Free energy of the spin-½ anisotropic XY ferromagnet in a field on the honeycomb lattice with third neighbours at T = 6

The infinite honeycomb lattice with third neighbours has sites A and B in each cell (x,y). The bonds are A–B, A–B(−1,0), A–B(0,−1), A–B(−1,−1), A–B(−1,1), A–B(1,−1) and their translates, where a bare letter means cell 0. Each site has Pauli matrices X, Y, Z, and H is the sum of −2 XᵢXⱼ − YᵢYⱼ over bonds and −2 Zᵢ over sites. Bound f = −T ln tr e^(−H/T) per site.

Bounds are rounded outwards (lower ones down, upper ones up). Gaps and their scale Δ come from the printed numbers, and Δ is rounded up.

Cover the lattice with copies of a tile of N sites. The product of their Gibbs states gives Nf ≤ −T ln tr e^(−H_tile/T) + ⟨cut bonds⟩ (Gibbs–Bogoliubov). For a lower bound, put bonds related by H's symmetries in one class, and divide each coupling in the tile by the share of its class that the tiles keep. H is then the mean of that tiling's symmetric images, and as f is concave in H, Nf is at least the scaled tile's free energy.

The tile 1 = A, 2 = B has these levels.
even number of ↓: on ↑↑, ↓↓, [−4, −1; −1, 4] gives −√17, √17
odd number of ↓: on ↑↓, ↓↑, [0, −3; −3, 0] gives −3, 3
The trace is e^(0.687184) + e^(1/2) + e^(−1/2) + e^(−0.68718) ≈ 4.7464, and the cut bonds average zero, so f ≤ −4.6721. It lacks a class of bond, and so gives no lower bound.

The tile 1 = B(−1,0), 2 = A, 3 = B(−1,1), 4 = A(0,1), repeated by (1,0) and (0,2), has these levels.
even number of ↓: −4√6, −4√3, 0 (×4), 4√3, 4√6
odd number of ↓: −6 − 2√5, −4 (×2), −6 + 2√5, 6 − 2√5, 4 (×2), 6 + 2√5
The trace is e^(1.75) + e^(1.63) + e^(1.15) + 2e^(2/3) + e^(0.25) + … ≈ 25.693, so f ≤ −4.8693. Scaling 1–2, 2–3, 1–4, 3–4 by 3 makes the trace e^(4.494) + e^(4.202) + e^(1.80) + e^(1.26) + 2e^(2/3) + … ≈ 175.22, so f ≥ −7.7491.

These are the bounds from the most compact tiles found, with times that leave out that search.
N | bonds kept | f ≥ | f ≤ | time
2 | 1 of 6 | – | −4.6721 | <0.01 s
4 | 4 of 12 | −7.7491 | −4.8693 | 0.01 s
6 | 9 of 18 | −7.3227 | −5.1214 | 0.02 s
10 | 17 of 30 | −7.0332 | −5.2152 | 0.6 s

Now order the sites by y, then x, then letter. Give each a shield, a few earlier sites, and let h be its bonds to earlier sites plus its field. By strong subadditivity, f is at least the mean over sites of ⟨h⟩ − T[S(site and shield) − S(shield)]. Each term alone is at least −T ln λmax(R), where R is e^(−h/T) traced over the site.
A has the earlier neighbours B(−1,0), B(1,−1), B(0,−1), B(−1,−1), and R spans 2.112 to 4.392.
B has the earlier neighbours A, A(1,−1), and R has eigenvalues 2.112, 2.229, 2.588, 2.705. Its shield then grows by B(−1,0), B(2,−1).
So −3 ln(4.392 × 2.705) gives f ≥ −7.43. The Markov entropy decomposition instead minimizes that mean over density matrices that agree wherever their images under H's symmetries overlap, with shields grown to k sites. Its gap to the best tiling's f ≤ −5.2152 is given relative to Δ = 2.46, the most that the best lower bound lets f lie below −T ln 2.
k | unknown averages | f ≥ | gap/Δ | time
2 | 216 | −7.0042 | 73% | 0.5 s
3 | 254 | −6.6221 | 57% | 0.3 s
4 | 447 | −6.6135 | 57% | 1 s

These are some uncertified averages in the density matrices that attain those bounds, with a dash where none of them holds the sites.
average | k = 2 | k = 3 | k = 4
⟨XX⟩ on A, B | 0.727 | 0.713 | 0.716
⟨YY⟩ on A, B | 0.071 | 0.105 | 0.098
⟨XX⟩ on A, B(−1,−1) | 0.727 | 0.757 | 0.763
⟨YY⟩ on A, B(−1,−1) | 0.071 | 0.080 | 0.070
⟨Z⟩ on A | 0.161 | 0.175 | 0.174
⟨XX⟩ on B(−1,0), B(1,−1) | 0.955 | 0.777 | 0.757
⟨XX⟩ on B(−1,0), B(0,−1) | 0.955 | 0.746 | 0.750
⟨XX⟩ on B(1,−1), B(−1,−1) | 0.954 | 0.912 | 0.940
⟨XX⟩ on A(1,−1), B(−1,0) | – | 0.921 | 0.925

With translations as the only lattice symmetry, k = 3 gives −6.8417. For comparison, the high-temperature series −T ln 2 − (19/2)T⁻¹ − (275/12)T⁻³ is no bound. It is set beside the bounds on f here.
T | k = 3 ≥ | tiles ≤ | series
24 | −17.139 | −16.896 | −17.033
12 | −9.429 | −8.841 | −9.123
6 | −6.623 | −5.215 | −5.848
3 | −6.276 | −4.065 | −6.095
3/2 | −6.299 | −3.875 | −14.163